A moment bootstrap for the Kondo lattice model on a two-dimensional net with 12-rings and three sites per cell at n = 8/9

Spin-½ electrons move on an infinite two-dimensional lattice with sites A, B and C in each cell. Each site i also has a localized spin ½, labelled i′. Each cell's bonds, with the far end's cell offset in brackets, are of two types:
  α: A–B, A–C
  β: B–B(0,1), C–C(1,1)
Coordination numbers are 2 for A, and 3 for B and C.

  H = −Σ_bonds t T_ij + Σ_sites J_K S_i·S_i′,

with T_ij = Σ_σ (c†_iσ c_jσ + h.c.), n_i = n_i↑ + n_i↓ and S_i the spin at i. Here t = 1 and J_K = −2. There are n = 8/9 electrons per site, or 8/3 per cell, and e is the ground-state energy per site. Which families of operators raise the lower bound on e most?

Bounds on e are rounded outwards (lower ones down, upper ones up). Gaps and percentages come from the rounded bounds.

For any operators O_a, the matrix ⟨O_a† O_b⟩ is positive semidefinite. The expectation values (moments) of a ground state averaged over the symmetries of H obey this. So the least energy of all symmetric moments that do, and that have the given density, is a lower bound, which a sum of squares certifies. Sites are named by position, so B10 is site B of cell (1,0). The equations of motion
  [c↑(A00), H] = −[c↑(B00) + c↑(C00)] − (S(A00′)·σ c(A00))↑,
  [c↑(B01), H] = −[c↑(B00) + c↑(A01) + c↑(B02)] − (S(B01′)·σ c(B01))↑
suggest which O to try, with σ the Pauli matrices.

Positive density matrices on single bonds, kept throughout, give e ≥ −2.5417. At that optimum the amplitudes g = ⟨c†_i↑ c_j↑⟩ around the unprimed orbital of site B have Σg² = 0.402² + 2 × 0.483² ≈ 0.628, above Pauli's limit ⟨n↑⟩(1 − ⟨n↑⟩) = 0.500 × 0.500 ≈ 0.250. Operators are taken from windows: those of radius 0 to 3, counted in bonds, around the sites B00 B01 hold 2, 6, 12 and 22 sites. Taking as O every c_i and c†_i in the largest window gives −1.8437. That optimum has Σg² = 0.291² + 2 × 0.253² ≈ 0.213. The orbital is empty, spin up, spin down or doubly occupied with probabilities 0.147, 0.405, 0.405 and 0.043, for which Cauchy–Schwarz allows 0.405(√0.147 + √0.043)² ≈ 0.141, so no state has these moments. Adding b_iσ = (2n_i,−σ − 1)c_iσ and S_i′ c_i gives −1.6239. With windows of radius 0, 1, 2 and 3 this bound is −2.5417, −1.7567, −1.6537 and −1.6239.

Upper bounds come from trial states. Uncorrelated sites, filled at random so as to minimize just the on-site terms, have energy −4/9. A Fermi sea among frozen local spins (hardly any net spin) gives e ≤ −1.5015. Separate strips holding 5/6 of the bonds, in matrix-product states of bond dimension 50, give e ≤ −1.3975. A gap is the distance from a lower bound to −1.5015, relative to the energy −4/9 + 1.5015 ≈ 1.0571 gained over the uncorrelated sites.

Each round now tries every remaining family and keeps the best. One-site operators fill the window of radius 2, and the others that of radius 1, which has 5 bonds. Here a pair i, j is a bond; a triple i, j, k is any three connected sites; l is two bonds from i; ñ_i = n_i − 1. Adjoints and all spin components are included, and an index may be primed. A ground state also has ⟨[H, O]⟩ = 0, which is tried for number-conserving O of low degree whose equation needs no new moments. Trials above a size limit were skipped. Each entry is the rise of the rounded lower bound, in percent of the distance 0.1224 from −1.6239 to the upper bound, and 0 stands for anything under 0.05.
family | new moments at first | round 1 | round 2 | round 3
{n_i, n_i², S_i S_i′, S_i, c†_i c_j} | 342 | 0 | 0 | not tried
{c_i c_i, c_i c_j} | 43 | 0 | 0 | not tried
ñ_i c_j | 168 | 0 | 0.2 | not tried
S_i c_j | 507 | 3.7 | kept | kept
c†_i c_j c_j | 167 | 0 | 0.1 | not tried
S_i S_j | 141 | 0 | 0.2 | not tried
{c†_i b_j, b†_i b_j} | 110 | 0 | 0 | not tried
S_i b_j | 507 | 0 | 0.5 | kept
ñ_i b_j | 168 | 0 | 0 | not tried
ñ_i ñ_j c_k | 497 | 0 | 0 | not tried
ñ_i c_l | 231 | 0 | 0 | not tried
⟨[H, O]⟩ = 0 | 0 | 0.3 | 0.4 | 0.5
Once S_i c_j is in, the gain from S_i b_j grows from 0% to 0.5%.

In the ladder each row adds to those above it. The last columns are some uncertified means at one optimum. Sums and limits use their unrounded values.
added | moments | largest matrix | seconds for this solve alone | lower bound | gap | S_i·S_i′ on A | S_i·S_i′ on B and C | T_ij on α | T_ij on β | Σg² | its Cauchy–Schwarz limit
bonds only | 88 | 10 | <0.1 | −2.5417 | 98% | 0.082 | 0.096 | 1.608 | 1.931 | 0.628 | 0.249
c_i | 128 | 22 | <0.1 | −1.8437 | 32% | 0.184 | 0.202 | 1.165 | 1.013 | 0.213 | 0.141
{b_i, S_i′ c_i} | 431 | 66 | 0.3 | −1.6239 | 12% | 0.143 | 0.124 | 1.124 | 0.921 | 0.185 | 0.243
S_i c_j | 938 | 86 | 1 | −1.6194 | 11% | 0.140 | 0.118 | 1.128 | 0.925 | 0.186 | 0.244
S_i b_j | 1579 | 106 | 4 | −1.6188 | 11% | 0.138 | 0.118 | 1.131 | 0.924 | 0.187 | 0.245
⟨[H, O]⟩ = 0 | 1579 | 106 | 4 | −1.6182 | 11% | 0.134 | 0.115 | 1.138 | 0.925 | 0.188 | 0.245
A spin with three neighbours has Σ_j S_i·S_j ≥ −1.25. In the row 'c_i', the unprimed orbital of site B holds a spin with probability 0.810, which allows −1.013, yet the sum is −1.046. The later rows respect this to 0.01 on that orbital.

From the bound −1.6182 after round 3, leaving out c_i costs 0.1805; {b_i, S_i′ c_i} costs 0.1587; S_i c_j costs 0.0053; S_i b_j costs 0.0007; ⟨[H, O]⟩ = 0 costs 0.0006.

The gap 0.1167 of the best bound splits among the terms of H by the difference of their uncertified means:
term | coefficient per site | mean in the bound | in the best trial state | part of the gap
S_i·S_i′ on A | −2/3 | 0.1341 | 0.0822 | 0.035
S_i·S_i′ on B and C | −4/3 | 0.1153 | 0.0764 | 0.052
T_ij on α bonds | −2/3 | 1.1378 | 1.1081 | 0.020
T_ij on β bonds | −2/3 | 0.9247 | 0.9092 | 0.010

Result: −1.6182 ≤ e ≤ −1.5015, a gap of 11%.